The hyperfine ground state of a copper complex with 23 nuclei

A spin 1/2, S₁, has H = Σ A S₁·I (model values, MHz) with 1 × ⁶³Cu (I = 3/2, A = 50), 1 × ³¹P (I = 1/2, A = 15), 8 × ¹⁴N (I = 1, A = 6), 8 × ¹H (I = 1/2, A = 3), 1 × ¹H (I = 1/2, A = 1) and 4 × ³⁵Cl (I = 3/2, A = −10). Bound the lowest energy E₀.

Bounds are rounded outwards (lower ones down, upper ones up), term by term in the sums for δ. Errors come from the printed bounds.

E₀ is at least the sum of the minima of H's parts, and for spins a ≤ b a dot product lies between −a(b+1) and ab. Nucleus by nucleus, E₀ ≥ −50×(1/2)×(3/2 + 1) − 15×(1/2)×(1/2 + 1) − 8×6×(1/2)×(1 + 1) − 8×3×(1/2)×(1/2 + 1) − 1×(1/2)×(1/2 + 1) − 4×10×(1/2)×(3/2) = −170.5.

Call the groups' total spins S₂ to S₇. A star of bonds has no sign problem, so by Perron–Frobenius the ground state has each at its largest size, K = 3/2 for S₂, 1/2 for S₃, 8×1 = 8 for S₄, 8×1/2 = 4 for S₅, 1/2 for S₆ and 4×3/2 = 6 for S₇. Lieb–Mattis gives its total spin, S = |3/2 + 1/2 + 8 + 4 + 1/2 − 6 − 1/2| = 8. The collinear state gives E₀ ≤ −(1/2)×(50×3/2 + 15×1/2 + 6×8 + 3×4 + 1×1/2 + 10×6) = −101.5, and group by group E₀ ≥ −50×(1/2)×(3/2 + 1) − 15×(1/2)×(1/2 + 1) − 6×(1/2)×(8 + 1) − 3×(1/2)×(4 + 1) − 1×(1/2)×(1/2 + 1) − 10×(1/2)×6 = −139.

Slice the couplings into nested layers, each with one coupling to a sum of spins S(…):
  35 S₁·S₂ ≥ −35×(1/2)×(3/2 + 1) = −43.75
  9 S₁·S(2,3) ≥ −9×(1/2)×(2 + 1) = −13.5
  3 S₁·S(2,3,4) ≥ −3×(1/2)×(10 + 1) = −16.5
  2 S₁·S(2,3,4,5) ≥ −2×(1/2)×(14 + 1) = −15
  S₁·S(2…6) ≥ −1×(1/2)×(29/2 + 1) = −7.75
  −10 S₁·S₇ ≥ −10×(1/2)×6 = −30
So E₀ ≥ −126.5.

The negative couplings give at least −30, and the positive ones can be treated better. For spin 1/2 and A > 0 the ground state has every group up and the central spin down, mixed with single flip-flops. Its energy is −ΣAK/2 − δ, where the secular equation reads δ = Σ A²K/(2ΣAK + 2δ − A). Here 2ΣAK = 286 and A²K = 50²×3/2 = 3750, 15²×1/2 = 112.5, 6²×8 = 288, 3²×4 = 36, 1²×1/2 = 0.5. The right side falls with δ, so upper and lower bounds alternate, starting from half the largest A:
  δ ≤ 25 gives δ ≥ 3750/286 + 112.5/321 + 288/330 + 36/333 + 0.5/335 ≥ 13.11 + 0.35 + 0.87 + 0.1 + 0.001 = 14.431
  δ ≥ 14.431 gives δ ≤ 3750/264.862 + 112.5/299.862 + 288/308.862 + 36/311.862 + 0.5/313.862 ≤ 14.16 + 0.38 + 0.94 + 0.12 + 0.002 = 15.602
  δ ≤ 15.602 gives δ ≥ 3750/267.204 + 112.5/302.204 + 288/311.204 + 36/314.204 + 0.5/316.204 ≥ 14.034 + 0.372 + 0.925 + 0.114 + 0.001 = 15.446
  δ ≥ 15.446 gives δ ≤ 3750/266.892 + 112.5/301.892 + 288/310.892 + 36/313.892 + 0.5/315.892 ≤ 14.051 + 0.373 + 0.927 + 0.115 + 0.002 = 15.468
So E₀ ≥ −30 − (286/4 + 15.468) = −116.968.

From above, couple spins of sizes a and b to c (a ⊗ b → c), step by step. In a coupled state Sᵢ acts as gᵢS(X) (projection theorem), with g = 1 at first. Joining X to Y adds the energy G times the product S(X)·S(Y), where G = Σ A gᵢgⱼ over the bonds between them:
  Align S(1,7) to 13/2: g = 1/13 for spin 1/2 and 12/13 for spin 6, inner bonds −10×3 = −30.
  Align S(3,4,5) to 25/2: g = 1/25 for spin 1/2, 8/25 for spin 4 and 16/25 for spin 8.
  S(1,7) with S₂, 13/2 ⊗ 3/2 → 5: product (30 − 48.75 − 3.75)/2 = −11.25, G = 50×(1/13) = 50/13, energy −1125/26; g scales by (48.75 − 11.25)/30 = 5/4 and −1/4.
  S(1,2,7) with S(3,4,5), 5 ⊗ 25/2 → 15/2: product (63.75 − 30 − 168.75)/2 = −67.5, G = 15×(1/25)×(5/52) + 6×(5/52)×(16/25) + 3×(5/52)×(8/25) = 27/52, energy −3645/104; g scales by (30 − 67.5)/63.75 = −10/17 and 27/17.
  S(1…5,7) with S₆, 15/2 ⊗ 1/2 → 8: product (72 − 63.75 − 0.75)/2 = 3.75, G = 1×(−25/442) = −25/442, energy −375/1768.
So E₀ ≤ −30 − 1125/26 − 3645/104 − 375/1768 = −1845/17, with S = 8.

Diagonalizing 2015 states certifies −114.16 ≤ E₀ ≤ −114.15 MHz. Measured from the upper end, and relative to the 12.65 that it gains below the collinear state, the errors are 445% for nuclei, 196% for groups, 97.6% for layers, 22% for δ and 44% for the coupled state. At total Sᶻ = 8, ⟨Sᶻ⟩ ≈ −0.397 for S₁, 1.283 for S₂, 0.454 for S₃, 7.549 for S₄, 3.881 for S₅, 0.497 for S₆ and −5.267 for S₇.